Cutting a C₂₀H₁₂ hydrocarbon with one square and four hexagons into fragments: lower bounds in the Hubbard model

The molecule is C₂₀H₁₂, with the SMILES C1=CC=C2C(=C1)C1=CC=C3C=C4C=CC=CC4=CC3=C21. Its 20 carbons, numbered in that order, have one π orbital each, and the 24 bonds are 1–2–3–4–5–6, 7–8–…–20, 1–6, 4–20, 5–7, 7–20, 10–19 and 12–17. The Hamiltonian is H = −t Σ hᵢⱼ + U Σ nᵢ↑nᵢ↓, where hᵢⱼ = Σσ (c†ᵢσ cⱼσ + h.c.) hops along a bond. Here t = 1 and U = 3, so energies are in units of t.

We bound E₀, the lowest energy of this finite lattice model with 20 π electrons, using interacting pieces of at most six atoms.

Bounds are rounded outwards (lower ones down, upper ones up), unless marked “about”. Gaps and percentages come from the printed numbers.

From above, the best determinant found, which breaks spin symmetry with |n↑ − n↓| up to 0.63, gives −13.732 and a matrix-product state of bond dimension 300 gives E₀ ≤ −15.803, with a hopping energy of −24.7. For a lower bound, put xᵢ = nᵢ − 1 and qᵢ = xᵢ²/2. Since Σxᵢ = 0, the on-site terms equal 3Σqᵢ. If H is cut into pieces, E₀ is at least the sum of their lowest eigenvalues, each taken over all electron numbers N and spins S (Anderson's bound).

Start with the squares and hexagons. Each term is shared equally among those of the five pieces that contain it. Like pieces share a row.

piece | how many | N, S | energy ≥
−(h₁₂ + h₁₆ + h₂₃ + h₃₄ + h₅₆) − (1/2)h₄₅ + 3(q₁ + q₂ + q₃ + q₆) + (3/2)(q₄ + q₅) | 2 | 6, 0 | −4.374
−(1/2)(h₄₅ + h₇,₂₀) − (h₄,₂₀ + h₅₇) + (3/2)(q₄ + q₅ + q₇ + q₂₀) | 1 | 4, 0 | −2.791
−(h₇₈ + h₈₉ + h₉,₁₀ + h₁₉,₂₀) − (1/2)(h₇,₂₀ + h₁₀,₁₉) + (3/2)(q₇ + q₁₀ + q₁₉ + q₂₀) + 3(q₈ + q₉) | 1 | 6, 0 | −4.425
−(h₁₀,₁₁ + h₁₁,₁₂ + h₁₇,₁₈ + h₁₈,₁₉) − (1/2)(h₁₀,₁₉ + h₁₂,₁₇) + (3/2)(q₁₀ + q₁₂ + q₁₇ + q₁₉) + 3(q₁₁ + q₁₈) | 1 | 6, 0 | −4.242

So E₀ ≥ −2×4.374 − 2.791 − 4.425 − 4.242 = −20.206. The pieces' ground states disagree: ⟨h₄₅⟩ is 0.05 in {4, 5, 7, 20} but 0.88 in {1, 2, 3, 4, 5, 6} (the trial state has 0.94), and ⟨q₂₀⟩ is 0.157 in {4, 5, 7, 20} but 0.178 in {7, 8, 9, 10, 19, 20} (the trial state has 0.147). Moving a little of a term to the piece where it contributes the higher energy raises the sum.

The next table tunes the shares, then adds a free-electron piece that spans the whole graph (its minimum is −Σ|one-electron levels|), and then lets overlapping pieces trade terms Sᵢ·Sⱼ, xᵢxⱼ and longer hops that cancel in the sum.

pieces | how many | atoms in each | equal | tuned | free piece | trades | gap/hopping energy | seconds
bonds | 24 | 2 | −35.34 | −35.29 | −24.39 | −24.39 | 35% | 4.5
stars (an atom and its neighbours) | 20 | 3–4 | −21.30 | −19.06 | −19.01 | −18.96 | 13% | 6.3
connected triples | 36 | 3 | −23.71 | −22.11 | −20.43 | −20.38 | 19% | 14
squares and hexagons | 5 | 4–6 | −20.21 | −19.76 | −19.07 | −18.89 | 12% | 7.8
connected sets of four | 60 | 4 | −23.50 | −18.77 | −18.73 | −17.93 | 8.6% | 83
bonds with all their neighbours | 24 | 4–6 | −21.00 | −18.29 | −18.28 | −17.14 | 5.4% | 87

For the bonds with all their neighbours, the three steps remove 52%, 0.2% and 22% of the equal shares' gap. The connected sets of four end above the squares and hexagons, although the latter have up to six atoms. Without the free piece, the tuned bonds do worse than simply dropping U, which gives about −27.79.

Here is a whole certificate on the squares and hexagons, with the shares from the column “trades” rounded. A piece's slack is its mean in the trial state less its bound.

piece | copies | N, S | energy ≥ | slack
−(h₁₂ + h₁₆ + h₂₃) − 0.1(h₁₄ + h₂₅ + h₃₆) − 0.8h₃₄ − 0.2h₄₅ − 0.7h₅₆ + 3(q₁ + q₂ + q₃ + q₆) + 2.3q₄ + 1.6q₅ + 0.6x₄x₅ + 0.1S₄·S₅ | 1 | 6, 0 | −3.238 | 0.231
−0.5(h₄₅ + h₇,₂₀) − 0.4(h₄,₂₀ + h₅₇) + 0.7q₄ + 1.4q₅ + q₇ + 1.8q₂₀ − 0.6x₄x₅ − 0.3x₇x₂₀ − 0.1S₄·S₅ − 0.2S₇·S₂₀ | 1 | 4, 0 | −0.956 | 0.409
−0.8h₇₈ − 0.1(h₇,₁₀ + h₈,₁₉) − 0.2h₇,₂₀ − 0.9h₈₉ − 0.7h₉,₁₀ − 0.3h₁₀,₁₉ − 0.4h₁₉,₂₀ + 2q₇ + 3(q₈ + q₉) + 1.5q₁₀ + 1.4q₁₉ + 1.2q₂₀ + 0.3x₇x₂₀ − 0.1x₁₀x₁₉ + 0.2(S₇·S₂₀ + S₁₀·S₁₉) | 1 | 6, 0 | −2.288 | 0.550
−0.7(h₁₀,₁₁ + h₁₁,₁₂ + h₁₇,₁₈) − 0.1(h₁₀,₁₇ + h₁₂,₁₉) − 0.3h₁₀,₁₉ − 0.4h₁₂,₁₇ − 0.6h₁₈,₁₉ + 1.5q₁₀ + 3(q₁₁ + q₁₈) + 1.4(q₁₂ + q₁₇) + 1.6q₁₉ + 0.1x₁₀x₁₉ − 0.2x₁₂x₁₇ − 0.2S₁₀·S₁₉ − 0.1S₁₂·S₁₇ | 1 | 6, 0 | −2.147 | 0.549
−0.7(h₁₂,₁₃ + h₁₆,₁₇) − 0.1(h₁₂,₁₅ + h₁₄,₁₇) − 0.3h₁₂,₁₇ − (h₁₃,₁₄ + h₁₄,₁₅ + h₁₅,₁₆) + 1.6(q₁₂ + q₁₇) + 3(q₁₃ + q₁₄ + q₁₅ + q₁₆) + 0.2x₁₂x₁₇ + 0.1S₁₂·S₁₇ | 1 | 6, 0 | −3.289 | 0.357
0.1(h₁₄ + h₂₅ + h₃₆ + h₇,₁₀ + h₈,₁₉ + h₁₀,₁₇ + h₁₂,₁₅ + h₁₂,₁₉ + h₁₄,₁₇) − 0.2(h₃₄ + h₇₈) − 0.3(h₄₅ + h₅₆ + h₇,₂₀ + h₉,₁₀ + h₁₀,₁₁ + h₁₁,₁₂ + h₁₂,₁₃ + h₁₂,₁₇ + h₁₆,₁₇ + h₁₇,₁₈) − 0.6(h₄,₂₀ + h₅₇ + h₁₉,₂₀) − 0.1h₈₉ − 0.4(h₁₀,₁₉ + h₁₈,₁₉) | 1 | free | −7.140 | 1.158

So E₀ ≥ −3.238 − 0.956 − 2.288 − 2.147 − 3.289 − 7.140 = −19.058. The slacks add up to 3.254, which is this certificate's gap up to rounding, and 36% of that lies in the free piece. The best entry in the table of all the cuts gives −17.14 ≤ E₀ ≤ −15.803.